Zero-point energy of ²⁴Mg³⁵Cl⁻ from local energies

The ¹Σ⁺ state of ²⁴Mg³⁵Cl⁻, not rotating, is modelled in cm⁻¹ on the whole line by

H = −3.033 d²/dx² + V, V = 7370y² + 100y³ + 400y⁴, y = 1 − e⁻ˣ < 1.

Here x = 1.6(r − 2.396) for a bond length r in Å, and the reduced mass 14.227 u gives the kinetic coefficient K = 3.033. V was fitted to CCSD(T)/def2-TZVPPD energies from 2.13 to 3.03 Å (rms error 4 cm⁻¹ about its unrounded minimum) and made to keep a single well outside that range; the rounded numbers define H.

Enclose the lowest eigenvalue E₀, and test the spectroscopic formulas for ²⁴Mg³⁵Cl⁻ against it. All claims are about this model, not about experiment.

Bounds, including any figure marked "at least", are rounded outwards (lower ones down, upper ones up). Slacks and percentages come from the printed numbers.

Expanding, V = 7370(x² − 0.9864x³ + 0.6173x⁴ + …). Perturbation theory then gives levels Y₀₀ + ωₑ(v + ½) − ωₑxₑ(v + ½)², with ωₑ = 2√(3.033·7370) = 299.01980, ωₑxₑ = 2.72540 and Dunham's constant Y₀₀ = 0.05646.

A Morse curve D(y − η)² has levels (2v + 1)√(KD)(1 − η) − K(v + ½)². With D = 7373 and η = −8×10⁻⁵, V minus that curve is about −4.719×10⁻⁵ − 1.18y − 3y² + 100y³ + 400y⁴, which is at least −0.055 (lowest at y = 0.062). So

E₀ ≥ √(3.033·7373)·1.00008 − 3.033/4 − 0.055 ≥ 148.73.

For A = d/dx + W(y), H = K A†A + U with U = V − KW² + K(1 − y)dW/dy, so E₀ ≥ min U. A linear W repeats the Morse comparison. A term wy² in W would cancel the 100y³ at w ≈ 0.334, and keeps U bounded below for |w| < √(400/3.033) = 11.5. Take

W = −0.49323 + 49.32y + 0.333y²,
U ≈ 148.8497 − 0.005438y − 8.682y² + 0.3747y³ + 399.7y⁴.

U has minima 148.8027 at y = −0.104 and 148.8024 at y = 0.104, so E₀ ≥ 148.802. That removes 47% of the Morse bound's slack. It is still 0.082 under the best upper bound below, 148.8840062. In an uncertified grid solution the discarded K⟨A†A⟩ accounts for 0.00012 cm⁻¹, and the rest is the mean of U above the bound.

From above, take φ = exp(−48.91x − 49.4e⁻ˣ). Integrating by parts, 98.8⟨yⁿ⁺¹⟩ = (0.98 − n)⟨yⁿ⟩ + n⟨yⁿ⁻¹⟩, so ⟨y⟩ = 0.009919, ⟨y²⟩ = 0.010119450, ⟨y³⟩ = 9.632×10⁻⁵ and ⟨y⁴⟩ = 0.000305301. The kinetic energy is 3.033·48.91/2, and

E₀ ≤ ⟨H⟩ ≈ 74.172015 + 74.580343 + 0.009632 + 0.122121, at most 148.88412.

The local energy Hφ/φ ≈ 149.102 − 2.997y − 31.61y² + 100y³ + 400y⁴ has variance σ² = 0.090067. Also V ≥ 7400(y + 0.0003)² − 0.9, which puts E₁ above 441.8. Temple's inequality, E₀ ≥ ⟨H⟩ − σ²/(E₁ − ⟨H⟩), then lowers ⟨H⟩ by 0.090067/(441.8 − 148.88412) ≈ 0.000307, to E₀ ≥ 148.88380.

Now multiply φ by a polynomial F(y). Any positive ψ gives Barta's bound E₀ ≥ min Hψ/ψ, which is the factorization with W = −ψ′/ψ; a linear program chooses F for it. Temple's bound uses the F of lowest energy (Ritz's). Each slack is the distance below 148.8840062, relative to the anharmonic shift |E₀ − ωₑ/2| = 0.626.

degree ≤ | Barta | slack | Temple | slack | Ritz (upper) | time
0 | 147.69 | 191% | 148.88380 | 0.033% | 148.88412 | 100 ms
2 | 148.77 | 18% | 148.88386 | 0.023% | 148.884074 | 400 ms
4 | 148.789 | 15% | 148.8839989 | 0.0012% | 148.8840079 | 400 ms
6 | 148.8811 | 0.46% | 148.8840060 | 3.2×10⁻⁵% | 148.8840062 | 600 ms
8 | 148.88383 | 0.028% | 148.8840061 | 1.6×10⁻⁵% | 148.8840062 | 1.3 s

Barta's certificate for degree ≤ 6 is F = 1 + 0.003788y + 0.03643y² − 0.0784y³ − 0.396y⁴ − 0.294y⁵. Its local energy dips to 148.88121 at y = −0.203, 148.88113 at y = −0.014 and 148.88116 at y = 0.154, while φ has an rms width of 0.10 in y. Sturm's theorem shows that neither F nor (H − 148.8811)(Fφ)/φ has a root with y ≤ 1.

Barta's bound passes Temple's for φ alone at degree 8. For ²⁴Mg³⁵Cl⁻ the best enclosure is 148.8840061 ≤ E₀ ≤ 148.8840062 cm⁻¹. Hence ωₑ/2 = 149.510 is too high by at least 0.62, ωₑ/2 − ωₑxₑ/4 = 148.8286 is too low by at least 0.055 and ωₑ/2 − ωₑxₑ/4 + Y₀₀ = 148.88501 is too high by at least 0.0010.

Gaps and ratios use the printed bounds unless stated. Intermediate decimals and uncertified values are each rounded from full precision. The final lower bound is the table's at degree 8, and the worked certificates are lower rungs.